Casimir inequalities for the spin-(1, ½) Heisenberg dimerized J₁–J₂ chain

Each cell n ∈ ℤ has spins aₙ and bₙ of lengths 1 and ½ (ħ = 1), and

H = Σₙ [4 aₙ·bₙ − 8 bₙ·aₙ₊₁ + aₙ·aₙ₊₁ + bₙ·bₙ₊₁].

Bound the ground-state energy per cell, e, in exact rationals by adding angular momenta.

Bounds and percentage ranges are rounded outwards (lower ends down, upper ends up). The gap and percentages come from the printed bounds.

Averaged over n, let x = ⟨aₙ·bₙ⟩, y = ⟨bₙ·aₙ₊₁⟩, z = ⟨aₙ·aₙ₊₁⟩ and u = ⟨bₙ·bₙ₊₁⟩, so that e = 4x − 8y + z + u. A block here is two groups of spins, with one coupling inside each and one between them. The pairs in a group of total length A add up to [A(A + 1) − Σs(s + 1)]/2, and groups of lengths A ≥ B have a scalar product in [−B(A + 1), AB]. A block's lowest level is a linear inequality on the means, and a linear program combines these.

Single bonds give x ≥ −1, y ≤ 1/2, z ≥ −2 and u ≥ −3/4, so e ≥ −4 − 4 − 2 − 3/4 = −43/4 = −10.75.

Blocks of three spins:
- b₂·(b₁ + a₂) ≥ −½×(3/2 + 1), so x + u ≥ −5/4 (the last optimum had −7/4).
- a₂·(a₁ + a₃) ≥ −1×(2 + 1), so z ≥ −3/2 (was −2).
Then e = 3x + (x + u) − 8y + z ≥ −3 − 5/4 − 4 − 3/2 = −39/4 = −9.75. An optimal point is x = −1, y = 1/2, z = −3/2, u = −1/4.

Blocks of four spins:
- a₂·(a₁ + b₂ + a₃) ≥ −1×(5/2 + 1), so x + 2z ≥ −7/2 (was −4).
Then e = (5/2)x + (1/2)(x + 2z) + (x + u) − 8y ≥ −5/2 − 7/4 − 5/4 − 4 = −19/2 = −9.5. An optimal point is x = −1, y = 1/2, z = −5/4, u = −1/4. Such blocks of five or six gain nothing in x, y, z and u alone.

All two-group blocks of up to six among seven consecutive spins (ordered a₁, b₁, a₂, …), with 12 unknowns, stay at −19/2.

From above, take products of blocks in which two groups at full length are coupled to their least total spin. The projection theorem gives the moments, and a bond between blocks has their product. Periods of 1, 2, 3 and 4 cells were searched.
- Single spins, repeated every two cells: point a₁, b₂ up and b₁, a₂ down. Then x = −1/2, y = 1/2, z = −1 and u = −1/4, so e ≤ −29/4 = −7.25.
- Pairs: nothing lower was found.
- Up to four spins: nothing lower was found.

Numerically, weighted clusters of 10 spins certify e ≥ −8.522 (3 s for the best cluster tried), and a matrix-product state of bond dimension 32 certifies e ≤ −8.433 (1 s). The gap between the rational bounds −19/2 and −29/4 is 2.25, about 27% of |e| ≈ 8.433. By the numerical bounds, the rational lower bound's own error is 43 to 48% of that gap.

The matrix-product state has x = −0.796, y = 0.472, z = −1.198 and u = −0.276 (uncertified). Its excess over −19/2 is the sum of each inequality's slack times its multiplier:

inequality | slack | multiplier | product
x ≥ −1 | 0.204 | 5/2 | 0.510
x + 2z ≥ −7/2 | 0.308 | 1/2 | 0.154
x + u ≥ −5/4 | 0.178 | 1 | 0.178
y ≤ 1/2 | 0.028 | 8 | 0.224

These products, from the rounded means, add up to 1.066.

With coupling J on the z and u bonds, e = 4x − 8y + Jz + Ju. Other blocks then matter too:
- b₂·(b₁ + a₂ + b₃) ≥ −½×(2 + 1), so x + 2u ≥ −3/2.
- b₂·(b₁ + b₃) ≥ −½×(1 + 1), so u ≥ −1/2.

J | optimal x, y, z, u | e ≥
0 to 4 | −1, 1/2, −5/4, −1/4 | −8 − (3/2)J
4 to 32 | −1/2, 1/2, −3/2, −1/2 | −6 − 2J